The scattering parameter of the finite-range potential (1 − r)²/r^(3/2) in four dimensions, ℓ = 0, bounded by its Born series

In the continuum in four dimensions, H = −∇² + g v(r) (ħ = 1, mass ½), with v(r) = (1 − r)²/r^(3/2) for r < 1 and v = 0 beyond. At zero energy and ℓ = 0 the radial function R approaches 1 − a/r². How tightly do N Born terms confine a at g = 8 and g = −3.3, and what changes with ℓ = 1?

Bounds are rounded outwards (lower ones down, upper ones up), as is the limit on the eigenvalues x, but coefficients in formulas go to the nearest. Percentages, except shares of μ, come from the printed numbers.

Expand R = Σ(−g)ⁿfₙ from the free solution f₀ = 1. Later orders are bounded and solve −fₙ₊₁″ − 3fₙ₊₁′/r = v fₙ with fₙ₊₁′(1) = −2fₙ₊₁(1). Then a = m₀g − m₁g² + m₂g³ − …, with mₙ = fₙ₊₁(1).

v f₀ = 1/r^(3/2) − 2/√r + √r
f₁ = 8/15 − 4√r/5 + 8r^(3/2)/21 − 4r^(5/2)/45
m₀ = 8/315 ≈ 0.02539683
v f₁ = 8/(15r^(3/2)) − 4/(5r) − 16/(15√r) + 208/105 + 8√r/15 − 104r/63 + 176r²/315 − 4r³/45
f₂ = 782/4725 − 32√r/75 + 4r/15 + 64r^(3/2)/315 − 26r²/105 − 32r^(5/2)/675 + 104r³/945 − 22r⁴/945 + 4r⁵/1575
m₁ = 2/675 ≈ 0.002962963
v f₂ = 782/(4725r^(3/2)) − 32/(75r) − 304/(4725√r) + 1664/1575 − 2908√r/4725 − 832r/945 + 824r^(3/2)/945 + 1408r²/4725 − 464r^(5/2)/945 − 32r³/675 + 752r^(7/2)/4725 − 134r^(9/2)/4725 + 4r^(11/2)/1575
f₃ = 8512736/212837625 − 3128√r/23625 + 32r/225 + 1216r^(3/2)/99225 − 208r²/1575 + 11632r^(5/2)/212625 + 832r³/14175 − 3296r^(7/2)/72765 − 176r⁴/14175 + 1856r^(9/2)/110565 + 32r⁵/23625 − 3008r^(11/2)/779625 + 536r^(13/2)/1044225 − 16r^(15/2)/448875
m₂ ≈ 0.0004571696
m₃ ≈ 0.00007742920, m₄ ≈ 0.00001361320, m₅ ≈ 2.432865×10⁻⁶, m₆ ≈ 4.380623×10⁻⁷

These are moments of a positive measure μ on the eigenvalues x of the Birman–Schwinger kernel K = √v (−∇²)⁻¹ √v, and a = ∫ g dμ/(1 + gx). Here Tr K = 8/15 ≈ 0.53333 and Tr K² = 44/945 ≈ 0.046561, which exceeds each x², so 0 < x < 1/4.6. For g > −4.6, Jensen's inequality for dμ shows that (8g/315)/(1 + 7g/60) is below a for repulsion and above it for attraction. For x dμ it gives a ≤ 8g/315 − (2g²/675)/(1 + 0.154295g). For (1 − 4.6x)dμ, whose mean is (m₁ − 4.6m₂)/(m₀ − 4.6m₁) ≈ 0.0730831, it gives a ≥ 0.0177265g/(1 + 0.0730831g) + 0.00767028g/(1 + 5g/23). With m₀m₂ − m₁² ≈ 2.8315×10⁻⁶, m₀m₃ − m₁m₂ ≈ 6.1188×10⁻⁷ and m₁m₃ − m₂² ≈ 2.0416×10⁻⁸, the two-point Gauss rule sharpens the first formula to (8g/315 + 0.00252521g²)/(1 + 0.216097g + 0.00721023g²). Decimals are shown rounded, while these formulas, the Born sums and the bounds use unrounded ones. The tables use such rules for N moments, fixing nodes at the ends of the range as needed (Radau, Lobatto), and gaps are relative to a as found by direct integration.

At g = 8 the series diverges, its radius being below m₁/m₂ ≈ 6.481:
N | Born sum | lower | upper | gap
1 | 0.2032 | 0.074 | 0.204 | 113%
2 | 0.01354 | 0.1050 | 0.134 | 25%
3 | 0.2476 | 0.1118 | 0.1184 | 5.8%
4 | −0.06953 | 0.11434 | 0.1160 | 1.4%
5 | 0.3765 | 0.11457 | 0.114845 | 0.24%
6 | −0.2612 | 0.1147424 | 0.114796 | 0.047%
7 | 0.6575 | 0.1147468 | 0.1147530 | 0.0054%
Direct integration (uncertified) gives 0.1147515, so the upper bound has 75% of the slack at N = 4.

At g = −3.3 the sector has no bound state, since 3.3 < 4.6:
N | Born sum | lower | upper | gap
1 | −0.08381 | −0.297 | −0.083 | 138%
2 | −0.1161 | −0.198 | −0.136 | 40%
3 | −0.1325 | −0.167 | −0.1495 | 11%
4 | −0.1417 | −0.1592 | −0.15410 | 3.3%
5 | −0.1470 | −0.15571 | −0.15469 | 0.66%
6 | −0.1502 | −0.15496 | −0.1547844 | 0.11%
7 | −0.1520 | −0.154807 | −0.15479131 | 0.010%
Direct integration (uncertified) gives −0.15479199, so the four-term sum misses by 8.5% and the Gauss rule by 0.45%.

With ℓ = 1, R approaches r − a/r³, R/r = Σ(−g)ⁿfₙ, f₀ = 1 and −fₙ₊₁″ − 5fₙ₊₁′/r = v fₙ with fₙ₊₁′(1) = −4fₙ₊₁(1):
v f₀ = 1/r^(3/2) − 2/√r + √r
f₁ = 4/15 − 4√r/9 + 8r^(3/2)/33 − 4r^(5/2)/65
m₀ = 4/1287 ≈ 0.003108003
v f₁ = 4/(15r^(3/2)) − 4/(9r) − 8/(15√r) + 112/99 + 4√r/15 − 6376r/6435 + 784r²/2145 − 4r³/65
f₂ = 3727/96525 − 16√r/135 + 4r/45 + 32r^(3/2)/495 − 28r²/297 − 16r^(5/2)/975 + 6376r³/135135 − 49r⁴/4290 + 4r⁵/2925
m₁ = 19/270270 ≈ 0.00007030007
m₂ ≈ 2.555757×10⁻⁶, m₃ ≈ 1.130235×10⁻⁷
Now Tr K = 4/15 ≈ 0.26667 and Tr K² = 118/19305 ≈ 0.0061124, so 0 < x < 1/12.7. For g > −12.7, 0.00282894g/(1 + 0.0170829g) + 0.000279064g/(1 + 10g/127) ≤ a ≤ 4g/1287 − (19g²/270270)/(1 + 0.0363550g). At g = 8 that is 0.021280 ≤ a ≤ 0.021379, around the integrated 0.0213387, a gap of 0.46% instead of 5.8%. The Gauss rule (4g/1287 + 0.000107414g²)/(1 + 0.0571796g + 0.000471034g²) gives a ≥ 0.0213356. Numerically, the largest x is 1/18.00 instead of 1/5.516, and its share of μ 15% instead of 48%.